One electron on the bare nuclei of CH₃FO (SMILES OCF)

The 6 nuclei of CH₃FO are fixed by this idealized Z-matrix, in bohr and degrees:
O1
C2 O1 2.65
F3 C2 2.55 O1 105
H4 O1 1.85 C2 103 F3 0
H5 C2 2.05 O1 111 H4 −120
H6 C2 2.05 O1 111 H4 120
One nonrelativistic electron in ℝ³ has H = −½Δ − Σ Zᵢ/rᵢ in atomic units. We enclose the deepest levels of this ion, CH₃FO²⁵⁺.

Bounds are rounded outwards (lower ones down, upper ones up). Percentages come from the printed numbers.

Near a nucleus Z, the other 5 attract by Φ + U₁ + U₂ + …, where the multipole Uₗ has the angular mean square (Mₗrˡ)²/(2l+1), so M₁ is the field. Its 1s level should be near e = −Z²/2 − Φ. Distances are shown rounded, but all sums use them unrounded.
O1: Φ = 6/2.65 + 9/4.13 + 1/1.85 + 2×1/3.89 ≈ 5.500, so e ≈ −37.500. The fields, 0.85 from C2, 0.53 from F3, 0.29 from H4, 0.066 from H5 and 1 more, combine to M₁ = 1.44; M₂ = 0.377 and M₃ = 0.170.
C2: Φ = 8/2.65 + 9/2.55 + 1/3.56 + 2×1/2.05 ≈ 7.805, so e ≈ −25.805. The fields, 1.4 from F3, 1.1 from O1, 0.24 from H5, 0.24 from H6 and 1 more, combine to M₁ = 1.34; M₂ = 0.417 and M₃ = 0.375.
F3: Φ = 8/4.13 + 6/2.55 + 1/3.78 + 2×1/3.80 ≈ 5.082, so e ≈ −45.582. The fields, 0.92 from C2, 0.47 from O1, 0.070 from H4, 0.069 from H5 and 1 more, combine to M₁ = 1.48; M₂ = 0.441 and M₃ = 0.146.

Cutting space into disjoint balls and their exterior, with Neumann conditions, lowers every level. For a nucleus alone in a ball of radius d, the slopes of hydrogen's regular s and p solutions at Zd give floors, in units of Z²: F (d = 1.2) has its first two levels above −0.501×81 and −0.136×81; O (d = 1.1) has its first two levels above −0.501×64 and −0.151×64; C (d = 0.9) has its first two levels above −0.504×36 and −0.183×36; H (d = 0.5) has no level under −3.056. In F3's ball the others attract by at most Σ Z/(distance − 1.2) ≈ 8/2.93 + 6/1.35 + 1/2.58 + 2×1/2.60, which rounds up to 8.4. The exterior's potential is harmonic, so it is lowest on some ball's surface. For each ball, here are that attraction, the floors under its first two levels, and the floor under the potential on its surface.
ball | others | first | second | surface
O1 | 8.9 | −41.0 | −18.6 | −16.2
C2 | 12.2 | −30.4 | −18.8 | −18.9
F3 | 8.4 | −49.0 | −19.5 | −15.9
H4 (the worst H) | 11.1 | −14.2 | – | −13.1
So at most 3 levels lie under ρ = −19.5, set by F3's second level, and the ground energy is at least −49, against −338 for the united atom.

With that count, Temple's lower bound lies about σ²/(−19.5 − e) under the energy of a trial function with variance σ². A plain 1s has σ² ≈ M₁²/Z² + 9M₂²/2Z⁴ + 45M₃²/Z⁶. The factor 1 + Σ Uₗ(1/(lZ²) + r/((l+1)Z)), over l ≤ L, cancels those multipoles and gains about 9M₁²/4Z⁴ + 15M₂²/2Z⁶ + 525M₃²/8Z⁸.
O1: σ² ≈ 1.44²/64 + 0.377²/910 + 0.170²/5825 ≈ 0.033, and with every remainder bounded it is at most 0.033, costing 0.033/18.0 = 0.0018. Polarizing gains 0.0011 + 4.1×10⁻⁶ + 1.1×10⁻⁷, and leaves σ² ≤ 0.00022, 1.8×10⁻⁵, 1.1×10⁻⁵ for L = 1, 2, 3.
C2: σ² ≈ 1.34²/36 + 0.417²/288 + 0.375²/1037 ≈ 0.051, and with every remainder bounded it is at most 0.052, costing 0.052/6.31 = 0.0082. Polarizing gains 0.0031 + 2.8×10⁻⁵ + 5.5×10⁻⁶, and leaves σ² ≤ 0.0011, 0.00030, 0.00012 for L = 1, 2, 3.
F3: σ² ≈ 1.48²/81 + 0.441²/1458 + 0.146²/11810 ≈ 0.027, and with every remainder bounded it is at most 0.028, costing 0.028/26.1 = 0.0011. Polarizing gains 0.00075 + 2.7×10⁻⁶ + 3.2×10⁻⁸, and leaves σ² ≤ 0.00017, 6.8×10⁻⁶, 4.4×10⁻⁶ for L = 1, 2, 3.

Lehmann's method treats the 3 functions together: if (H−λ)(H−ρ) is negative on the span of m of them, m levels lie between λ and ρ. Terms between sites are bounded by Cauchy–Schwarz. This and Ritz's upper bounds take 0.3 s of interval arithmetic. The table has each level's enclosure without polarization, its widths before rounding as L grows, and the best enclosure.
level | near | L=0 | widths at L=1, 2, 3 | best | width/Φ
1 | F3 | [−45.5834, −45.5823] | 7×10⁻⁶, 2×10⁻⁷, 1×10⁻⁷ | [−45.5830700, −45.5830697] | 6×10⁻⁶%
2 | O1 | [−37.5023, −37.5004] | 1×10⁻⁵, 9×10⁻⁷, 5×10⁻⁷ | [−37.5015606, −37.5015600] | 1×10⁻⁵%
3 | C2 | [−25.8132, −25.8050] | 0.0002, 5×10⁻⁵, 2×10⁻⁵ | [−25.80822, −25.80819] | 0.0004%

To more digits C2's e is in [−25.8050431, −25.8050430], so level 3 lies between 0.00314 and 0.00318 below it. The balls' −49 was 7.5% too low.